Two-sided bounds for a Dirac particle in an inverse power

In the continuum in two dimensions (ħ = c = 1, unit mass), the radial Dirac equations are G′ + κG/r = (1 + E − V)F and F′ − κF/r = (1 − E + V)G, with V = −0.7/r^(3/4). Bound the lowest level above −1 for κ = −1/2, κ = −3/2 and κ = 1/2. Errors are relative to the binding energy 1 − E.

Bounds are rounded outwards (lower ones down, upper ones up). Errors come from the printed numbers.

Eliminating F shows that Q = ∫[(G′ + κG/r)²/(1 + E − V) + (1 − E + V)G²] dr vanishes on an eigenfunction. Its denominator is positive for E > −1, as V ≤ 0. Completing the square with any guess y(r) for −F/G gives Q ≥ ∫(1 + y²)(L − E)G² dr, where L = V + (1 − y² + y′ − 2κy/r)/(1 + y²). So E ≥ inf L. Since Q falls as E rises, any G with Q < 0 at a trial energy under 1 puts a level below it (Talman's minimax). Averages are taken in G². From a simple start, and with coefficients from convex optimization, each step adds the term that does best and can be rounded and proved in interval arithmetic, with near ties going to the shorter formula. A few of the others, picked by rank, are compared with it, using unrounded and uncertified optima. The tables give L at a few radii, the lower bound's error, and the time to round and prove it. Errors are measured from the middle of a validated node count's interval.

Take κ = −1/2.
1. With y = 0.5, L = V + (0.75 + 0.5/r)/1.25 ≥ 0.204, tightest at r ≈ 0.34.
2. Adding 1/(0.5 + r) removes 86% of the error. That gain would be 94% as large with r/(0.2 + r) and 43% with r/(25 + r²). With y = 0.6 − 0.144/(0.5 + r), y′ + y/r = 0.6/r − 0.288/(r(1 + 2r)²) and L ≥ 0.347, tightest at r ≈ 0.17 and 0.98.
3. Adding 1/(0.05 + r) removes 67% of the error. That gain would be 96% as large with e^(−20r) and 7.8% with r/(4 + r²). With y = 0.58 − 0.131/(0.5 + r) − 0.0069/(0.05 + r), y′ + y/r = 0.58/r − 0.262/(r(1 + 2r)²) − 0.138/(r(1 + 20r)²) and L ≥ 0.3622, tightest at r ≈ 0.080 and 0.81.
4. Adding r/(25 + r²) removes 74% of the error. That gain would be 93% as large with r e^(−0.2r) and 37% with r e^(−0.5r). With y = 0.554 − 0.1123/(0.5 + r) − 0.00803/(0.05 + r) + 0.48r/(25 + r²), y′ + y/r = 0.554/r − 0.2246/(r(1 + 2r)²) − 0.1606/(r(1 + 20r)²) + 24/(25 + r²)² and L ≥ 0.3677, tightest at r ≈ 0.21, 0.88 and 2.3.
A node count gives 0.36958 < E < 0.36959.
step | L(0.07) | L(0.33) | L(0.85) | L(1.7) | L(3) | error | time
1 | 1.171 | 0.204 | 0.280 | 0.365 | 0.426 | 26% | 20 ms
2 | 0.465 | 0.355 | 0.348 | 0.353 | 0.368 | 3.6% | 0.1 s
3 | 0.3625 | 0.3687 | 0.3624 | 0.3716 | 0.3892 | 1.2% | 0.2 s
4 | 0.3872 | 0.3683 | 0.3678 | 0.3679 | 0.3683 | 0.30% | 0.5 s
G = √r e^(−r) has ⟨V⟩ ≈ −1.067067 and ⟨1²/(1.3762 − V)⟩ ≈ 0.443187, whose sum is below −0.6238, so E ≤ 0.3762 (1.0%). The Schrödinger equation gives about 0.4130, rest mass included, which these bounds exclude even without the node count.

Take κ = −3/2.
1. With y = 0.24, L = V + (0.9424 + 0.72/r)/1.0576 ≥ 0.81, tightest at r ≈ 2.8.
2. Adding r/(2 + r) removes 96% of the error. That gain would be 91% as large with e^(−0.5r). With y = 0.153 + 0.1305r/(2 + r), y′ + 3y/r = 0.459/r + 0.1305(8 + 3r)/(2 + r)² and L ≥ 0.82061, tightest at r ≈ 1.3 and 4.5.
3. Adding r e^(−r) removes 65% of the error. That gain would be 99% as large with r/(1 + r²). With y = 0.14 + 0.1484r/(2 + r) + 0.01354r e^(−r), y′ + 3y/r = 0.42/r + 0.1484(8 + 3r)/(2 + r)² + 0.01354(4 − r)e^(−r) and L ≥ 0.82088, tightest at r ≈ 0.85 and 3.3.
A node count gives 0.8210227 < E < 0.8210228.
step | L(0.8) | L(2.1) | L(3.7) | L(6) | L(10) | error | time
1 | 0.915 | 0.814 | 0.813 | 0.822 | 0.835 | 6.2% | 20 ms
2 | 0.82335 | 0.82092 | 0.82068 | 0.82083 | 0.82247 | 0.23% | 0.1 s
3 | 0.82092 | 0.82106 | 0.82089 | 0.82090 | 0.82139 | 0.080% | 0.2 s
G = r^(3/2) e^(−0.5r) has ⟨V⟩ ≈ −0.29741331 and ⟨0.5²/(1.821058 − V)⟩ ≈ 0.11847031, whose sum is below −0.178942, so E ≤ 0.821058 (0.020%). G = r^1.52 e^(−0.502r) has ⟨V⟩ ≈ −0.29548321 and ⟨(0.02/r − 0.502)²/(1.82104 − V)⟩ ≈ 0.11652316, whose sum is below −0.17896, so E ≤ 0.82104 (0.0096%).

Take κ = 1/2.
1. With y = −0.5, L = V + (0.75 + 0.5/r)/1.25 ≥ 0.204, tightest at r ≈ 0.34.
2. Adding r/(0.5 + r) removes 98% of the error. That gain would be 92% as large with r/√(1 + r²). With y = −1.7 + 1.996r/(0.5 + r), y′ − y/r = 1.7/r − 7.984r/(1 + 2r)² and L ≥ 0.77, tightest at r ≈ 0.55 and 2.8.
3. Adding r/(0.25 + r²) removes 57% of the error. That gain would be 93% as large with 1/(0.1 + r). With y = −2.1 + 2.403r/(0.5 + r) + 0.124r/(0.25 + r²), y′ − y/r = 2.1/r − 9.612r/(1 + 2r)² − 3.968r²/(1 + 4r²)² and L ≥ 0.7783, tightest at r ≈ 3.0.
A node count gives 0.784484 < E < 0.784485.
step | L(0.3) | L(1.2) | L(2.7) | L(4.7) | L(8) | error | time
1 | 0.206 | 0.323 | 0.416 | 0.466 | 0.503 | 269% | 20 ms
2 | 0.806 | 0.775 | 0.770 | 0.774 | 0.783 | 6.7% | 0.1 s
3 | 0.7851 | 0.7785 | 0.7784 | 0.7796 | 0.7848 | 2.9% | 0.4 s
G = r^(3/2) e^(−0.65r) has ⟨V⟩ ≈ −0.362091 and ⟨(2/r − 0.65)²/(1.792 − V)⟩ ≈ 0.154028, whose sum is below −0.208, so E ≤ 0.792 (3.5%). G = r^1.01 e^(−0.484r) has ⟨V⟩ ≈ −0.3843063 and ⟨(1.51/r − 0.484)²/(1.78513 − V)⟩ ≈ 0.1694336, whose sum is below −0.21487, so E ≤ 0.78513 (0.30%).

Without the node counts, the best bounds above put E(−3/2) − E(−1/2) between 0.4446 and 0.4534, and E(1/2) − E(−3/2) between −0.0428 and −0.0357, which fixes the sign of this spin–orbit splitting.